Contact wells on a line

(a) A particle on the line has H = −d²/dx² − Σgᵢδ(x − xᵢ) (ħ²/2m = 1), with g = (−3, 1, 1/2, 1) at the points 0, 2, 4, 5. Enclose the lowest energy E₀.
(b) As in (a), with g = (−3, 1, 1, 1).
(c) As in (a), with g = (−3, 1, 2, 1).

Bounds are rounded outwards (lower ones down, upper ones up). Gaps and percentages come from the rounded numbers as printed.

(a) At fixed values v on the wells, the least ∫(ψ′² + κ²ψ²) is κv·Mv. A stretch of length L adds coth κL to M's diagonal at both ends and −1/sinh κL between them, and a half-line adds 1. So E₀ ≥ −κ² exactly when κM − diag g ≥ 0, and as no off-diagonal entry is positive it is enough that κ(Mv)ᵢ ≥ gᵢvᵢ for one positive v. Rational e^κ makes M rational.

κ = ln(5/2) gives (coth, 1/sinh) = (29/21, 20/21) for L = 1 and (641/609, 200/609) for L = 2. With v = (1, 1, 1, 1),
  (50/29) ln(5/2) ≥ −3, as (Mv)₁ = 1250/609 − 200/609 = 50/29
  (42/29) ln(5/2) ≥ 1, as (Mv)₂ = −200/609 + 1282/609 − 200/609 = 42/29
  (234/203) ln(5/2) ≥ 1/2, as (Mv)₃ = −200/609 + 494/203 − 20/21 = 234/203
  (10/7) ln(5/2) ≥ 1, as (Mv)₄ = −20/21 + 50/21 = 10/7
so E₀ ≥ −ln²(5/2) > −0.840.

κ = ln 2 gives (coth, 1/sinh) = (5/3, 4/3) for L = 1 and (17/15, 8/15) for L = 2. With v = (1, 5, 6, 7),
  −(8/15) ln 2 ≥ −3, as (Mv)₁ = 32/15 − 8/3 = −8/15
  (38/5) ln 2 ≥ 5, as (Mv)₂ = −8/15 + 34/3 − 16/5 = 38/5
  (24/5) ln 2 ≥ 3, as (Mv)₃ = −8/3 + 84/5 − 28/3 = 24/5
  (32/3) ln 2 ≥ 7, as (Mv)₄ = −8 + 56/3 = 32/3
so E₀ ≥ −ln²2 > −0.481.

κ = ln(9/5) gives (coth, 1/sinh) = (53/28, 45/28) for L = 1 and (3593/2968, 2025/2968) for L = 2. Then v = (0, 1, 1, 1) has Mv = (−2025/2968, 5161/2968, 302/371, 9/7), and κv·Mv = (5161/2968 + 302/371 + 9/7) ln(9/5) < 1 + 1/2 + 1 = Σgv². So E₀ ≤ −ln²(9/5) < −0.345.

So −0.481 ≤ E₀ ≤ −0.345, a gap of 32% of |E₀|. Numerically (uncertified) E₀ ≈ −0.4284. On the same scale the lower bounds −0.840 and −0.481 miss it by 96% and 12%, and the upper by 19%.

(b) κ = ln(11/5) gives (coth, 1/sinh) = (73/48, 55/48) for L = 1 and (7633/7008, 3025/7008) for L = 2. With v = (1, 8, 15, 14),
  −(9559/7008) ln(11/5) ≥ −3, as (Mv)₁ = 14641/7008 − 3025/876 = −9559/7008
  (768/73) ln(11/5) ≥ 8, as (Mv)₂ = −3025/7008 + 7633/438 − 15125/2336 = 768/73
  (45915/2336) ln(11/5) ≥ 15, as (Mv)₃ = −3025/876 + 91455/2336 − 385/24 = 45915/2336
  (869/48) ln(11/5) ≥ 14, as (Mv)₄ = −275/16 + 847/24 = 869/48
so E₀ ≥ −ln²(11/5) > −0.622.

κ = ln 2 gives (coth, 1/sinh) = (5/3, 4/3) for L = 1 and (17/15, 8/15) for L = 2. Then v = (0, 1, 1, 1) has Mv = (−8/15, 26/15, 14/15, 4/3), and κv·Mv = (26/15 + 14/15 + 4/3) ln 2 < 1 + 1 + 1 = Σgv². So E₀ ≤ −ln²2 < −0.480.

So −0.622 ≤ E₀ ≤ −0.480, a gap of 24% of |E₀|. Numerically (uncertified) E₀ ≈ −0.5946. On the same scale the lower bound misses it by 4.6%, and the upper by 19%.

(c) κ = ln 4 gives (coth, 1/sinh) = (17/15, 8/15) for L = 1 and (257/255, 32/255) for L = 2. With v = (1, 1, 1, 1),
  (32/17) ln 4 ≥ −3, as (Mv)₁ = 512/255 − 32/255 = 32/17
  (30/17) ln 4 ≥ 1, as (Mv)₂ = −32/255 + 514/255 − 32/255 = 30/17
  (126/85) ln 4 ≥ 2, as (Mv)₃ = −32/255 + 182/85 − 8/15 = 126/85
  (8/5) ln 4 ≥ 1, as (Mv)₄ = −8/15 + 32/15 = 8/5
so E₀ ≥ −ln²4 > −1.9219.

κ = ln(10/3) gives (coth, 1/sinh) = (109/91, 60/91) for L = 1 and (10081/9919, 1800/9919) for L = 2. With v = (1, 1, 3, 2),
  (200/109) ln(10/3) ≥ −3, as (Mv)₁ = 20000/9919 − 1800/9919 = 200/109
  (12962/9919) ln(10/3) ≥ 1, as (Mv)₂ = −1800/9919 + 20162/9919 − 5400/9919 = 12962/9919
  (51006/9919) ln(10/3) ≥ 6, as (Mv)₃ = −1800/9919 + 65886/9919 − 120/91 = 51006/9919
  (220/91) ln(10/3) ≥ 2, as (Mv)₄ = −180/91 + 400/91 = 220/91
so E₀ ≥ −ln²(10/3) > −1.4496.

κ = ln 3 gives (coth, 1/sinh) = (5/4, 3/4) for L = 1 and (41/40, 9/40) for L = 2. Then v = (0, 1, 4, 2) has Mv = (−9/40, 23/20, 59/8, 3/2), and κv·Mv = (23/20 + 59/2 + 3) ln 3 < 1 + 32 + 4 = Σgv². So E₀ ≤ −ln²3 < −1.2069.

So −1.4496 ≤ E₀ ≤ −1.2069, a gap of 20% of |E₀|. Numerically (uncertified) E₀ ≈ −1.21658. On the same scale the lower bounds −1.9219 and −1.4496 miss it by 58% and 19%, and the upper by 0.80%.